Closed walks for free fermions on a graph of seven sites and eleven bonds

Each site has one fermion mode, and the number of particles is free. Enclose the lowest eigenvalue E₀ of
  (a) H = (−c₁†c₂ − c₁†c₃ − c₂†c₄ − c₂†c₅ − c₃†c₅ − c₃†c₆ − c₄†c₅ − c₄†c₆ − c₄†c₇ − c₅†c₆ − c₆†c₇ + h.c.)
  (b) H = (c₁†c₂ + c₁†c₃ − c₂†c₄ − c₂†c₅ − c₃†c₅ − c₃†c₆ − c₄†c₅ − c₄†c₆ + c₄†c₇ − c₅†c₆ + c₆†c₇ + h.c.) + 2c₁†c₁ + c₂†c₂ + c₃†c₃ + c₄†c₄ + c₆†c₆
  (c) H = (−2c₁†c₂ − 2c₁†c₃ − c₂†c₄ − 2c₂†c₅ − 2c₃†c₅ − c₃†c₆ − 3c₄†c₅ − c₄†c₆ − 3c₄†c₇ − 3c₅†c₆ − 3c₆†c₇ + h.c.) + c₁†c₁ + 2c₅†c₅ + c₇†c₇

Bounds, including intermediate ones, are rounded outwards (lower ones down, upper ones up). Percentages come from the rounded numbers as printed.

(a) Let T be the one-particle matrix. Filling its negative levels gives E₀ = (tr T − S)/2, with S = tr |T|. S is bounded through the traces of powers of T, which are sums over closed walks. Here tr T = 0. Applied to each site's unit vector, T, T² and T³ give
  site 1: (0, −1, −1, 0, 0, 0, 0), (2, 0, 0, 1, 2, 1, 0), (0, −5, −5, −3, −2, −3, −2)
  site 2 (and 3, in another order): (−1, 0, 0, −1, −1, 0, 0), (0, 3, 2, 1, 1, 2, 1), (−5, −2, −3, −7, −8, −5, −3)
  site 4 (and 6): (0, −1, 0, 0, −1, −1, −1), (1, 1, 2, 4, 2, 2, 1), (−3, −7, −5, −6, −9, −9, −6)
  site 5: (0, −1, −1, −1, 0, −1, 0), (2, 1, 1, 2, 4, 2, 2), (−2, −8, −8, −9, −6, −9, −4)
  site 7: (0, 0, 0, −1, 0, −1, 0), (0, 1, 1, 1, 2, 1, 2), (−2, −3, −3, −6, −4, −6, −2)
Their squared norms add up to tr T² = 2 + 2·3 + 2·4 + 4 + 2 = 22, tr T⁴ = 10 + 2·20 + 2·31 + 34 + 12 = 158 and tr T⁶ = 76 + 2·185 + 2·317 + 346 + 114 = 1540. By Hölder's inequality, √((tr T²)³/tr T⁴) ≤ S ≤ √(n tr T²) for n sites. That is √(22³/158) ≤ S ≤ √(7·22), or 8.2092 ≤ S ≤ 12.4097.

By the rows' sums of absolute values, every level has a size x between 0 and 4. Sum over the levels a polynomial that is nonnegative there, and whose only odd power is x:
  (2x − 3)²(4 − x)(x + 7) = −4x⁴ + 139x² − 363x + 252, so S ≤ (−4·158 + 139·22 + 252·7)/363 = 4190/363 ≤ 11.5427
  (2x² − 9x + 8)²(4x² + 36x + 97) = 16x⁶ − 456x⁴ + 6033x² − 11664x + 6208, so S ≤ (16·1540 − 456·158 + 6033·22 + 6208·7)/11664 ≤ 11.0403
  x(2x − 5)²(4 − x)(36x² + 324x + 845) = −144x⁶ + 4504x⁴ − 56325x² + 84500x, so S ≥ (144·1540 − 4504·158 + 56325·22)/84500 ≥ 8.8671
Finally, E₀ = −S/2.

Hence −5.5202 ≤ E₀ ≤ −4.4335, a gap of 25% of the upper bound's depth below the spectrum's mean (at 0). Numerically (uncertified) E₀ ≈ −5.1470, so the upper bound has 66% of the slack.

(b) Here tr T = 6. Applied to each site's unit vector, T, T² and T³ give
  site 1: (2, 1, 1, 0, 0, 0, 0), (6, 3, 3, −1, −2, −1, 0), (18, 12, 12, −1, −4, −1, −2)
  site 2 (and 3): (1, 1, 0, −1, −1, 0, 0), (3, 4, 2, −1, 0, 2, −1), (12, 8, 3, −8, −7, 0, 1)
  site 4 (and 6): (0, −1, 0, 1, −1, −1, 1), (−1, −1, 2, 5, 1, 0, 0), (−1, −8, 0, 5, −6, −8, 5)
  site 5: (0, −1, −1, −1, 0, −1, 0), (−2, 0, 0, 1, 4, 1, −2), (−4, −7, −7, −6, −2, −6, 2)
  site 7: (0, 0, 0, 1, 0, 1, 0), (0, −1, −1, 0, −2, 0, 2), (−2, 1, 1, 5, 2, 5, 0)
So tr T² = 6 + 2·4 + 2·5 + 4 + 2 = 30, tr T⁴ = 60 + 2·35 + 2·32 + 26 + 10 = 230 and tr T⁶ = 634 + 2·331 + 2·215 + 194 + 60 = 1980. By Hölder's inequality, √(30³/230) ≤ S ≤ √(7·30), or 10.8347 ≤ S ≤ 14.4914.

Now x ≤ 5:
  (x − 2)²(5 − x)(x + 9) = −x⁴ + 57x² − 196x + 180, so S ≤ (−230 + 57·30 + 180·7)/196 = 685/49 ≤ 13.9796
  (x² − 4x + 3)²(x² + 8x + 19) = x⁶ − 23x⁴ + 235x² − 384x + 171, so S ≤ (1980 − 23·230 + 235·30 + 171·7)/384 = 4937/384 ≤ 12.8568
  x(2x − 5)²(5 − x)(8x² + 80x + 225) = −32x⁶ + 1300x⁴ − 18125x² + 28125x, so S ≥ (32·1980 − 1300·230 + 18125·30)/28125 ≥ 10.9550
Finally, E₀ = (6 − S)/2.

Hence −3.4284 ≤ E₀ ≤ −2.4775, a gap of 17% of the upper bound's depth below the spectrum's mean (at 3). Numerically E₀ ≈ −3.1859, so the upper bound has 74% of the slack.

(c) Here tr T = 4. Applied to each site's unit vector, T, T² and T³ give
  site 1: (1, −2, −2, 0, 0, 0, 0), (9, −2, −2, 2, 8, 2, 0), (17, −36, −36, −24, 12, −24, −12)
  site 2 (and 3): (−2, 0, 0, −1, −2, 0, 0), (−2, 9, 8, 6, −1, 7, 3), (−36, 0, −1, −22, −75, −20, −36)
  site 4 (and 6): (0, −1, 0, 0, −3, −1, −3), (2, 6, 7, 20, −1, 18, 0), (−24, −22, −20, −21, −142, −24, −114)
  site 5: (0, −2, −2, −3, 2, −3, 0), (8, −1, −1, −1, 30, −1, 18), (12, −75, −75, −142, 70, −142, 24)
  site 7: (0, 0, 0, −3, 0, −3, 1), (0, 3, 3, 0, 18, 0, 19), (−12, −36, −36, −114, 24, −114, 19)
So tr T² = 9 + 2·9 + 2·20 + 30 + 19 = 116, tr T⁴ = 161 + 2·244 + 2·814 + 1292 + 703 = 4272 and tr T⁶ = 4321 + 2·9102 + 2·35637 + 57198 + 29665 = 180662. By Hölder's inequality, √(116³/4272) ≤ S ≤ √(7·116), or 19.1148 ≤ S ≤ 28.4957.

Now x ≤ 12:
  (x − 4)²(12 − x)(x + 20) = −x⁴ + 288x² − 2048x + 3840, so S ≤ (−4272 + 288·116 + 3840·7)/2048 = 3501/128 ≤ 27.3516
  (x² − 9x + 14)²(x² + 18x + 95) = x⁶ − 120x⁴ + 6015x² − 20412x + 18620, so S ≤ (180662 − 120·4272 + 6015·116 + 18620·7)/20412 ≤ 24.3045
  x(x − 6)²(12 − x)(x² + 24x + 162) = −x⁶ + 234x⁴ − 18792x² + 69984x, so S ≥ (180662 − 234·4272 + 18792·116)/69984 ≥ 19.4456
Finally, E₀ = (4 − S)/2.

Hence −10.1523 ≤ E₀ ≤ −7.7228, a gap of 25% of the upper bound's depth below the spectrum's mean (at 2). Numerically E₀ ≈ −9.6826, so the upper bound has 81% of the slack.